Quantum energy of a crystal with the L1₀ structure at T = 1/10

An infinite crystal has lattice vectors (1, 1, 0), (1, −1, 0) and (0, 0, 2), with A of mass 1 at (0, 0, 0) and B of mass 4 at (1, 0, 1). Each pair along a unit vector n has energy ½κ(n·(u − u′))² in its displacements, with κ = 2 at distance √2 and κ = 1 at distance 2. With ħ and Boltzmann's constant 1, bound W, the excess of the quantum over the classical mean energy per mode.

Bounds are rounded outwards (lower ones down, upper ones up), and the gaps between them come from the printed numbers.

W is the mean of g = T(y coth y − 1), y = 5√x, over the eigenvalues x = ω² of D, the matrix of force constants with each row divided by the mass of its site. As a sum of 2Tx/(x + ν²) over Matsubara frequencies ν, g(x) has derivatives of alternating sign. Since (a − b)² ≤ 2a² + 2b² for each spring, x is at most twice the highest ω² of one atom with the rest clamped, so x ≤ 20.

Site A has eight springs of 2 to mass 4, four springs of 2 to mass 1 and six springs of 1 to mass 1, so its own block of D has eigenvalues 10, 10, 10 and it adds to tr D² 3×10² + 8×1 + 4×4 + 6×1 = 330.
Site B has four springs of 2 to mass 4, eight springs of 2 to mass 1 and six springs of 1 to mass 4, so its own block of D has eigenvalues 5/2, 5/2, 5/2 and it adds to tr D² 3×(5/2)² + 4×1/4 + 8×1 + 6×1/16 = 225/8.

For k = 0, 1, …, the moments mₖ = ⟨xᵏ⟩ begin 1, 25/4, 955/16, 21505/32, 2079243/256, 52426725/512. The means of (20 − x)xᵏ begin 55/4, 1045/16, 16695/32, 1361557/256, 30742995/512.

A Gauss, Radau or Lobatto rule replaces the spectrum by a few weighted nodes with the same moments up to order K, fixing none, one or both ends of x's range as nodes. The others are the roots of a polynomial that is orthogonal under the weight which vanishes at those ends. The rule integrates a Hermite interpolant of g, whose remainder has one sign, so rules with a node at 0 give lower bounds and the others upper bounds.
K = 1: Lobatto gives (11/16) g(0) + (5/16) g(20), so W ≥ 0.667.
   Gauss gives g(25/4), so W ≤ 1.151.
K = 2: Radau gives (66/191) g(0) + (125/191) g(191/20), so W ≥ 0.945.
   Radau gives (55/61) g(19/4) + (6/61) g(20) ≈ 0.8924 + 0.2101, so W ≤ 1.103.
K = 3: Lobatto gives 0.2787 g(0) + 0.68068 g(3339/418) + 0.04064 g(20) ≈ 0 + 0.8938 + 0.0868, so W ≥ 0.980.
   Gauss, from the roots of 1056x² − 15308x + 32645, gives 0.6073 g(2.598) + 0.3927 g(11.90) ≈ 0.429 + 0.638, so W ≤ 1.067.
K = 4: Radau, from the roots of 522320x² − 8725220x + 27163393, gives 0.1401 g(0) + 0.5405 g(4.138) + 0.31936 g(12.566) ≈ 0 + 0.4957 + 0.5341, so W ≥ 1.029.
   Radau, from the roots of 2382160x² − 31994468x + 61586993, gives 0.56336 g(2.329) + 0.42648 g(11.10) + 0.010163 g(20) ≈ 0.374 + 0.668 + 0.022, so W ≤ 1.064.

Gaps are relative to the last row's midpoint, W ≈ 1.06, and some odd K are skipped.
K | W ≥ | W ≤ | gap/W
5 | 1.040 | 1.060 | 1.9%
6 | 1.0515 | 1.0595 | 0.75%
7 | 1.0533 | 1.0586 | 0.50%
8 | 1.0552 | 1.0584 | 0.30%
10 | 1.0565 | 1.0579 | 0.13%
12 | 1.05707 | 1.05765 | 0.055%
These rules and 12 exact moments took 0.5 s. The Wigner–Kirkwood series begins 125/24 − 23875/288 + 13440625/6048 − 240653125/3584 ≈ −65002, with growing terms. Over a range of T, K = 8 gives:
T | W ≥ | W ≤
2/5 | 0.781382 | 0.781412
1/5 | 0.95823 | 0.95920
1/10 | 1.0552 | 1.0584
1/20 | 1.1040 | 1.1084
1/40 | 1.1284 | 1.1334

Taking diagonal elements on A alone, with moments 1, 10, 110, 1283, 31301/2, 3167251/16, …, bounds its kinetic energy per coordinate: 0.77730 ≤ ⟨p²/2m⟩ ≤ 0.77741, where classically it is 1/20.